A sum of squares for a Heisenberg magnet on a strip of six triangles

Site i has spin sᵢ and spin vector Sᵢ (ħ = 1). Enclose the lowest eigenvalue E₀ of
  (a) H = S₁·S₂ + S₁·S₃ + 4S₂·S₃ + S₂·S₄ + S₃·S₄ + S₃·S₅ + S₄·S₅ + S₄·S₆ + S₅·S₆ + S₅·S₇ + 4S₆·S₇ + S₆·S₈ + S₇·S₈, with all spins 1/2
  (b) H = S₁·S₂ + S₁·S₃ + S₂·S₃ + S₂·S₄ + S₃·S₄ + S₃·S₅ + S₄·S₅ + S₄·S₆ + S₅·S₆ + S₅·S₇ + S₆·S₇ + S₆·S₈ + S₇·S₈, with all spins 1/2

Bounds are rounded outwards (lower ones down, upper ones up). Percentages come from the rounded numbers as printed.

(a) The aim is to write the energy as a constant plus squares A†A, whose means cannot be negative. Write [i j] for 4Sᵢ·Sⱼ. For spins ½, [i j]² = 3 − 2[i j] and [i j][j k] + [j k][i j] = 2[i k]. H is unchanged by the site permutation (1 8)(2 7)(3 6)(4 5). Average the ground state over the group that this generates, and write ≃ between operators that then have equal means. Let K = 4H ≃ 2[1 2] + 2[1 3] + 8[2 3] + 2[2 4] + 2[3 4] + 2[3 5] + [4 5], and take
  A₁ = 10 + [1 2] + [1 3] + 3[2 3] + [3 5]
    A₁² = 136 + 24[1 2] + 24[1 3] + 44[2 3] + 18[3 5] + 2[1 2][3 5] + 2[1 5] + 6[2 5]
  A₂ = 2[2 3] − 3[4 5]
    A₂² = 39 − 8[2 3] − 12[2 3][4 5] − 18[4 5]
  A₃ = 6[4 6] + 6[4 7] − 2[5 7] − [7 8]
    A₃² = 231 − 72[4 6] + 72[6 7] − 24[4 6][5 7] − 12[4 6][7 8] − 72[4 7] − 24[4 5] − 12[4 8] − 8[5 7] + 4[5 8] − 2[7 8] ≃ 231 − 72[3 5] + 72[2 3] − 24[2 4][3 5] − 12[1 2][3 5] − 72[2 5] − 24[4 5] − 12[1 5] − 8[2 4] + 4[1 4] − 2[1 2]
  A₄ = 9 + [2 3] + 4[2 4] + 5[3 4] + [3 5] + 2[4 5]
    A₄² = 222 + 56[2 3] + 50[2 4] + 52[3 4] + 36[3 5] + 38[4 5] + 18[2 5] + 4[2 3][4 5] + 8[2 4][3 5]
Let W = 6A₁² + A₂² + A₃² + 3A₄², and compare it with the energy term by term:
operator | coefficient in W | in 72K
[1 2] | 6·24 − 2 = 142 | 144
[1 3] | 6·24 = 144 | 144
[2 3] | 6·44 − 8 + 72 + 3·56 = 496 | 576
[2 4] | −8 + 3·50 = 142 | 144
[3 4] | 3·52 = 156 | 144
[3 5] | 6·18 − 72 + 3·36 = 144 | 144
[4 5] | −18 − 24 + 3·38 = 72 | 72
[1 2][3 5] | 6·2 − 12 = 0 | 0
[1 5] | 6·2 − 12 = 0 | 0
[2 5] | 6·6 − 72 + 3·18 = 18 | 0
[2 3][4 5] | −12 + 3·4 = 0 | 0
[2 4][3 5] | −24 + 3·8 = 0 | 0
[1 4] | 4 | 0
1 | 6·136 + 39 + 231 + 3·222 = 1752 | 0
So 72K ≃ W − 1752 + 2[1 2] + 80[2 3] + 2[2 4] − 12[3 4] − 18[2 5] − 4[1 4]. As ⟨W⟩ ≥ 0 and each bracket is −3 or 1, 4E₀ ≥ (−1752 − 6 − 240 − 6 − 12 − 18 − 4)/72 = −1019/36 ≥ −28.3056.

For an upper bound, take 5a + b, where a = (1,8)(2,3)(4,5)(6,7), b = (1,8)(2,3)(4,6)(5,7) are products of singlets (↑↓ − ↓↑)/√2. Between two of them, Sᵢ·Sⱼ is −3/4 or 3/4 times the overlap if their bonds link i to j in an odd or even number of steps, and otherwise 0. So
  ⟨a|H|a⟩ = (3/4)(−4 − 1 − 4) = −27/4
  ⟨a|b⟩ = 1/2, ⟨a|H|b⟩ = (3/8)(−4 − 1 − 1 + 1 − 1 − 4) = −15/4
  ⟨b|H|b⟩ = (3/4)(−4 − 1 − 1) = −9/2
and ⟨H⟩ = [25·(−27/4) + 10·(−15/4) − 9/2]/[25 + 10·(1/2) + 1] = −843/124 ≤ −6.7983.

Hence −7.0764 ≤ E₀ ≤ −6.7983, a gap of 4.1% of the trial energy's depth below the spectrum's mean (at 0). Numerically (uncertified) E₀ ≈ −6.8596, so the lower bound has 78% of the slack.

(b) Average as before. Let K = 4H ≃ 2[1 2] + 2[1 3] + 2[2 3] + 2[2 4] + 2[3 4] + 2[3 5] + [4 5], and take
  A₁ = 2[2 3] + [3 4]
    A₁² = 15 − 8[2 3] + 4[2 4] − 2[3 4]
  A₂ = 3 + [6 7] + [6 8] + [7 8]
    A₂² = 18 + 6[6 7] + 6[6 8] + 6[7 8] ≃ 18 + 6[2 3] + 6[1 3] + 6[1 2]
  A₃ = 4 + [3 4] − 2[3 7]
    A₃² = 31 + 6[3 4] − 24[3 7] − 4[4 7] ≃ 31 + 6[3 4] − 24[2 6] − 4[2 5]
  A₄ = 9 + 2[2 4] + 2[3 4] + [4 5] + 2[4 6]
    A₄² = 120 + 28[2 4] + 28[3 4] + 16[4 5] + 28[4 6] + 8[2 3] + 4[2 5] + 8[2 6] + 4[3 5] + 8[3 6] + 4[5 6] ≃ 120 + 28[2 4] + 32[3 4] + 16[4 5] + 32[3 5] + 8[2 3] + 4[2 5] + 8[2 6] + 8[3 6]
Let W = 3A₁² + 16A₂² + A₃² + 3A₄²:
operator | in W | in 48K
[1 2] | 16·6 = 96 | 96
[1 3] | 16·6 = 96 | 96
[2 3] | 3·(−8) + 16·6 + 3·8 = 96 | 96
[2 4] | 3·4 + 3·28 = 96 | 96
[3 4] | 3·(−2) + 6 + 3·32 = 96 | 96
[3 5] | 3·32 = 96 | 96
[4 5] | 3·16 = 48 | 48
[2 6] | −24 + 3·8 = 0 | 0
[2 5] | −4 + 3·4 = 8 | 0
[3 6] | 3·8 = 24 | 0
1 | 3·15 + 16·18 + 31 + 3·120 = 724 | 0
So 48K ≃ W − 724 − 8[2 5] − 24[3 6]. Thus 4E₀ ≥ (−724 − 8 − 24)/48 = −63/4 = −15.75.

For an upper bound, take 2a + 2b − c + d, where a = (1,2)(3,4)(5,6)(7,8), b = (1,3)(2,4)(5,7)(6,8), c = (1,4)(2,3)(5,8)(6,7), d = (1,2)(3,5)(4,6)(7,8). So
  ⟨a|H|a⟩ = (3/4)(−1 − 1 − 1 − 1) = −3
  ⟨a|b⟩ = 1/4, ⟨a|H|b⟩ = (3/16)(−1 − 1 + 1 − 1 − 1 − 1 − 1 + 1 − 1 − 1) = −9/8
  ⟨a|c⟩ = 1/4, ⟨a|H|c⟩ = (3/16)(−1 + 1 − 1 + 1 − 1 − 1 + 1 − 1 + 1 − 1) = −3/8
  ⟨a|d⟩ = 1/2, ⟨a|H|d⟩ = (3/8)(−1 − 1 − 1 + 1 − 1 − 1 − 1) = −15/8
  ⟨b|H|b⟩ = (3/4)(−1 − 1 − 1 − 1) = −3
  ⟨b|c⟩ = 1/4, ⟨b|H|c⟩ = (3/16)(1 − 1 − 1 − 1 + 1 + 1 − 1 − 1 − 1 + 1) = −3/8
  ⟨b|d⟩ = 1/8, ⟨b|H|d⟩ = (3/32)(−1 − 1 + 1 − 1 − 1 − 1 + 1 − 1 − 1 − 1 + 1 − 1 − 1) = −21/32
  ⟨c|H|c⟩ = (3/4)(−1 − 1) = −3/2
  ⟨c|d⟩ = 1/8, ⟨c|H|d⟩ = (3/32)(−1 + 1 − 1 + 1 − 1 − 1 + 1 − 1 − 1 + 1 − 1 + 1 − 1) = −9/32
  ⟨d|H|d⟩ = (3/4)(−1 − 1 − 1 − 1) = −3
and ⟨H⟩ = [4·(−3) + 8·(−9/8) − 4·(−3/8) + 4·(−15/8) + 4·(−3) − 4·(−3/8) + 4·(−21/32) − 3/2 − 2·(−9/32) − 3]/[4 + 8·(1/4) − 4·(1/4) + 4·(1/2) + 4 − 4·(1/4) + 4·(1/8) + 1 − 2·(1/8) + 1] = −705/196 ≤ −3.5969.

Hence −3.9375 ≤ E₀ ≤ −3.5969, a gap of 9.5% of the trial energy's depth below the spectrum's mean (at 0). Numerically E₀ ≈ −3.6815, so the lower bound has 75% of the slack.